Rydberg blockade on a 17-site patch of the kagome lattice, at detuning Δ = 6

17 atoms sit on a triangular grid of spacing 1 (dots are empty):
 .   .   .   1   .   .   .   .   .
   .   2   .   3   .   4   .   .
 5   6   7   8   9  10  11  12  13
   .   .  14   .  15   .  16   .
 .   .   .   .   .  17   .   .   .
A radius of 1.3 blockades 22 pairs: 1–3, 2–6, 2–7, 3–8, 3–9, 4–10, 4–11, 5–6, 6–7, 7–8, 7–14, 8–9, 8–14, 9–10, 9–15, 10–11, 10–15, 11–12, 11–16, 12–13, 12–16, 15–17. No such pair may be doubly excited. In units of half the Rabi frequency, H = −Σ σˣᵢ − Δk on the allowed configurations, where k counts excited atoms and Δ = 6. Bound the lowest energy E₀.

Bounds, including those on Hψ/ψ, ⟨k⟩ and the cliques' levels, are rounded outwards (lower ones down, upper ones up). Widths come from the printed bounds.

Keeping the blockade only inside the cliques {1,3}, {2,6,7}, {4}, {5}, {8,14}, {9,10,15}, {11,12,16}, {13}, {17} enlarges the space, which can only lower the energy. Each clique is then a superatom whose drive grows as √size, with lowest level −(6 + √(36 + 4×3))/2 > −6.465, −(6 + √(36 + 4×2))/2 > −6.317 and −(6 + √(36 + 4×1))/2 > −6.163, so E₀ ≥ −3×6.465 − 2×6.317 − 4×6.163 = −56.681.

Off-diagonal elements are ≤ 0, so E₀ ≥ min Hψ/ψ for any ψ > 0 (Barta). The N(k) configurations with k excitations leave at most F(k) atoms free to be excited. Take ψ = 3.3ᵏ. Then Hψ/ψ (last column) is lowest for an excited set that leaves the most free:
k | N | such a set | its free atoms | F | −k/3.3 − 6k − 3.3F ≥
0 | 1 | {} | {1…17} | 17 | −56.1
1 | 17 | {1} | {2,4…17} | 15 | −55.81
2 | 114 | {1,5} | {2,4,7…17} | 13 | −55.51
3 | 390 | {1,2,5} | {4,8…17} | 11 | −55.21
4 | 739 | {1,2,5,13} | {4,8,9,10,11,14,15,16,17} | 9 | −54.92
5 | 792 | {1,2,5,13,14} | {4,9,10,11,15,16,17} | 7 | −54.62
6 | 471 | {1,2,4,5,13,16} | {8,9,14,15,17} | 5 | −54.32
7 | 146 | {1,2,4,5,9,14,17} | {12,13,16} | 3 | −54.03
8 | 21 | {1,2,4,5,9,13,14,16} | {17} | 1 | −53.73
9 | 1 | {1,2,4,5,9,13,14,16,17} | {} | 0 | −56.73
So this ψ gives E₀ ≥ −56.73. From above, ψ = 13ᵏ weights the rows by N×169ᵏ, mostly k = 8 (11.0%) and k = 9 (88.5%). The unrounded weights give ⟨k⟩ ≥ 8.88066, so E₀ ≤ −(6 + 2/13)⟨k⟩ ≤ −54.65.

Now let ψ be any function of k. Barta gives E₀ ≥ −55.62 if every ratio r(k) = ψ(k+1)/ψ(k) has F(k)r(k) ≤ 55.62 − 6k − k/r(k−1). Rounding each down:
  r(0) = 55.62/17 → 3.271
  r(1) = (55.62 − 6 − 1/3.271)/15 → 3.287
  r(2) = (55.62 − 12 − 2/3.287)/13 → 3.308
  r(3) = (55.62 − 18 − 3/3.308)/11 → 3.337
  r(4) = (55.62 − 24 − 4/3.337)/9 → 3.38
  r(5) = (55.62 − 30 − 5/3.38)/7 → 3.448
  r(6) = (55.62 − 36 − 6/3.448)/5 → 3.575
  r(7) = (55.62 − 42 − 7/3.575)/3 → 3.887
  r(8) = (55.62 − 48 − 8/3.887)/1 → 5.561
and finally 55.62 − 54 − 9/5.561 ≈ 0.0016 ≥ 0. This is a tridiagonal eigenproblem with squared off-diagonals (k+1)F(k) = 17, 30, 39, 44, 45, 42, 35, 24, 9. Rayleigh's upper bound replaces F(k) by its mean (k+1)N(k+1)/N(k), giving 17, 2²×114/17 ≈ 26.8, 3²×390/114 ≈ 30.8, 4²×739/390 ≈ 30.3, 5²×792/739 ≈ 26.8, 6²×471/792 ≈ 21.4, 7²×146/471 ≈ 15.2, 8²×21/146 ≈ 9.21, 9²×1/21 ≈ 3.86.

Or each excited atom brings its own factor:
atoms | neighbours | factor | true occupation ≈
1, 17 | 1: {3} | 5.93 | 0.97
5, 13 | 5: {6} | 6.01 | 0.97
2, 16 | 2: {6,7} | 6.01 | 0.97
4, 14 | 4: {10,11} | 5.92 | 0.97
3, 15 | 3: {1,8,9} | 0.31 | <0.0001
6, 12 | 6: {2,5,7} | 0.16 | <0.0001
7, 11 | 7: {2,6,8,14} | 0.16 | <0.0001
8, 10 | 8: {3,7,9,14} | 0.31 | <0.0001
9 | 9: {3,8,10,15} | 5.92 | 0.97
Of the 2692 configurations, none is worse than the first of these three:
  none excited, all free: −2×5.93 − 4×6.01 − 4×0.31 − 3×5.92 − 4×0.16 ≥ −55.540
  {5} excited, {1,2,3,4,7…17} free: −6 − 1/6.01 − 2×5.93 − 3×6.01 − 4×0.31 − 3×5.92 − 3×0.16 ≥ −55.537
  {5,13} excited, {1,2,3,4,7…11,14,15,16,17} free: −12 − 2/6.01 − 2×5.93 − 2×6.01 − 4×0.31 − 3×5.92 − 2×0.16 ≥ −55.533
So E₀ ≥ −55.540, against −56.73 with one factor.

Barta's and Rayleigh's bounds, each optimized separately, with parameters counted after symmetry and widths relative to the 1.461345 that driving provably gains below −54:
  ψ(k), from the two tridiagonal eigenvalues (9 parameters): [−55.6186, −54.6563], 66%
  a factor per excited atom (9 parameters): [−55.5099, −55.4613], 3.3%
  × a function of k (17 parameters, 0.1 s): [−55.4677, −55.4613], 0.44%
  × a factor per free atom (22 parameters, 0.6 s): [−55.461401, −55.461345], 0.0038%
  × pair factors at distance 2 in the blockade graph (32 parameters, 1 s): [−55.461384, −55.461345], 0.0027%
  eigenvector (all 2692 configurations): [−55.461346, −55.461345]

Eigenvectors also give E₀ ≥ −53.2716 at Δ = 5.75 and −57.6557 at 6.25. By concavity in Δ, the ground state's ⟨k⟩ lies between 4(55.461345 − 53.2716) = 8.75898 and 4(57.6557 − 55.461345) = 8.77742. So a measurement finds the one maximum independent set with probability ≥ ⟨k⟩ − 8 ≥ 0.75898 (numerically 0.79).